Anisotropic two-mode Rabi model with a Stark term: which of two sectors lies lower

A doublet (σz = ±1, σ₊ = σ₋† = |↑⟩⟨↓|) couples to untruncated oscillators a and b. In units of a's quantum,
H = a†a + b†b + 0.1σz − 0.1σz a†a + 0.1(abσ₊ + a†b†σ₋) + 0.25(a†b†σ₊ + abσ₋).
E₁ is the lowest energy among the states that H connects to |0,0,↓⟩ (no quanta in a, none in b), and E₂ the same for |0,1,↓⟩. Enclose E₂ − E₁.

Bounds are rounded outwards (lower ones down, upper ones up), and pivots are rounded down. Gaps come from the printed numbers.

First sector. abσ₊ annihilates |0,0,↓⟩, and a†b†σ₊ and a†b†σ₋ alternately generate |0,0,↓⟩, |1,1,↑⟩, |2,2,↓⟩, |3,3,↑⟩, |4,4,↓⟩, …. In this chain d(n) = ⟨n|H|n⟩ and β(n) = ⟨n−1|H|n⟩², counting sites from 0.
|2j,2j,↓⟩: d(2j) = 2j + 2j − 0.1 + 0.1(2j) = 4.2j − 0.1, β(2j) = 0.01(2j)².
|2j+1,2j+1,↑⟩: d(2j+1) = (2j+1) + (2j+1) + 0.1 − 0.1(2j+1) = 3.8j + 2, β(2j+1) = 0.0625(2j+1)².
Thus d = −0.1, 2, 4.1, 5.8, 8.3, 9.6, 12.5, 13.4, … and β = 0, 0.0625, 0.04, 0.5625, 0.16, 1.5625, 0.36, 3.0625, ….

Second sector. abσ₊ annihilates |0,1,↓⟩, and a†b†σ₊ and a†b†σ₋ alternately generate |0,1,↓⟩, |1,2,↑⟩, |2,3,↓⟩, |3,4,↑⟩, |4,5,↓⟩, ….
|2j,2j+1,↓⟩: d(2j) = 2j + (2j+1) − 0.1 + 0.1(2j) = 4.2j + 0.9, β(2j) = 0.01(2j+1)(2j).
|2j+1,2j+2,↑⟩: d(2j+1) = (2j+1) + (2j+2) + 0.1 − 0.1(2j+1) = 3.8j + 3, β(2j+1) = 0.0625(2j+2)(2j+1).
Thus d = 0.9, 3, 5.1, 6.8, 9.3, 10.6, 13.5, 14.4, … and β = 0, 0.125, 0.06, 0.75, 0.2, 1.875, 0.42, 3.5, ….

In the first sector, ψ = (10, −1) has Σψ² = 101 and Σdψ² = −10 + 2 = −8, and the links subtract 2(10√0.0625) ≥ 5, so ⟨H⟩ ≤ (−8 − 5)/101 ≤ −0.128. For any weight q > 0, a link can lower the energy by at most qψ(n)² + (β/q)ψ(n−1)², by a completed square. So H ≥ diag R, with R(n) = d(n) − q(n) − β(n+1)/q(n+1) and q(0) = 0. In the second sector, q(2j) = 1.25(2j+1) and q(2j+1) = 1.25(2j+2) give, for n ≥ 1,
R(2j) = 4.2j + 0.9 − 1.25(2j+1) − 0.05(2j+1) = 1.6j − 0.4,
R(2j+1) = 3.8j + 3 − 1.25(2j+2) − 0.008(2j+2) = 1.284j + 0.484.
Beyond site 3, R(n) ≥ R(4) = 2.8 ≥ x = 0.84, so there the pivots of H − x, eliminated inwards by p(n) = d(n) − x − β(n+1)/p(n+1), are at least q(n). From q(4) = 6.25, rounding down:
p(3): 5.96 − 0.2/6.25 → 5.928
p(2): 4.26 − 0.75/5.928 → 4.133
p(1): 2.16 − 0.06/4.133 → 2.145
p(0): 0.06 − 0.125/2.145 → 0.001
All are positive, so E₂ ≥ 0.84 > −0.128 ≥ E₁.

Conversely, for E₂, ψ = (20, −3) has Σψ² = 409 and Σdψ² = 360 + 27 = 387, and the links subtract 2(60√0.125) ≥ 42.42, so ⟨H⟩ ≤ (387 − 42.42)/409 ≤ 0.843. For E₁, q(2j) = 1.25(2j) and q(2j+1) = 1.25(2j+1) give
R(2j) = 4.2j − 0.1 − 1.25(2j) − 0.05(2j+1) = 1.6j − 0.15,
R(2j+1) = 3.8j + 2 − 1.25(2j+1) − 0.008(2j+2) = 1.284j + 0.734.
Beyond site 3, R(n) ≥ R(4) = 3.05 ≥ x = −0.131, and from q(4) = 5:
p(3): 5.931 − 0.16/5 → 5.899
p(2): 4.231 − 0.5625/5.899 → 4.135
p(1): 2.131 − 0.04/4.135 → 2.121
p(0): 0.031 − 0.0625/2.121 → 0.001
Hence 0.968 ≤ E₂ − E₁ ≤ 0.843 + 0.131 = 0.974.

With more digits, and the two gaps' sum relative to the splitting of about 0.971:
last site kept | E₁ | E₂ | both gaps/splitting | decided | time
1 | [−0.12958, −0.12935] | [0.84165, 0.84208] | 6.8e-4 | yes | 5 ms
2 | [−0.1294856, −0.1294808] | [0.841689, 0.841704] | 2.0e-5 | yes | 6 ms
3 | [−0.129483800, −0.129483783] | [0.841691951, 0.841692015] | 8.3e-8 | yes | 7 ms
So 0.971175734 ≤ E₂ − E₁ ≤ 0.971175815 from the last row, against 1 without the coupling. The last row's upper states have ⟨a†a⟩ ≈ 0.0138, ⟨b†b⟩ ≈ 0.0138 and ⟨σz⟩ ≈ −0.973, against ⟨a†a⟩ ≈ 0.0267, ⟨b†b⟩ ≈ 1.03 and ⟨σz⟩ ≈ −0.947 (uncertified).

With the couplings scaled by λ:
λ | E₂ − E₁
0.25 | [0.998, 0.999]
0.5 | [0.992, 0.993]
0.75 | [0.983, 0.984]
1 | [0.971, 0.972]
1.25 | [0.955, 0.956]
1.5 | [0.937, 0.938]
2 | [0.893, 0.894]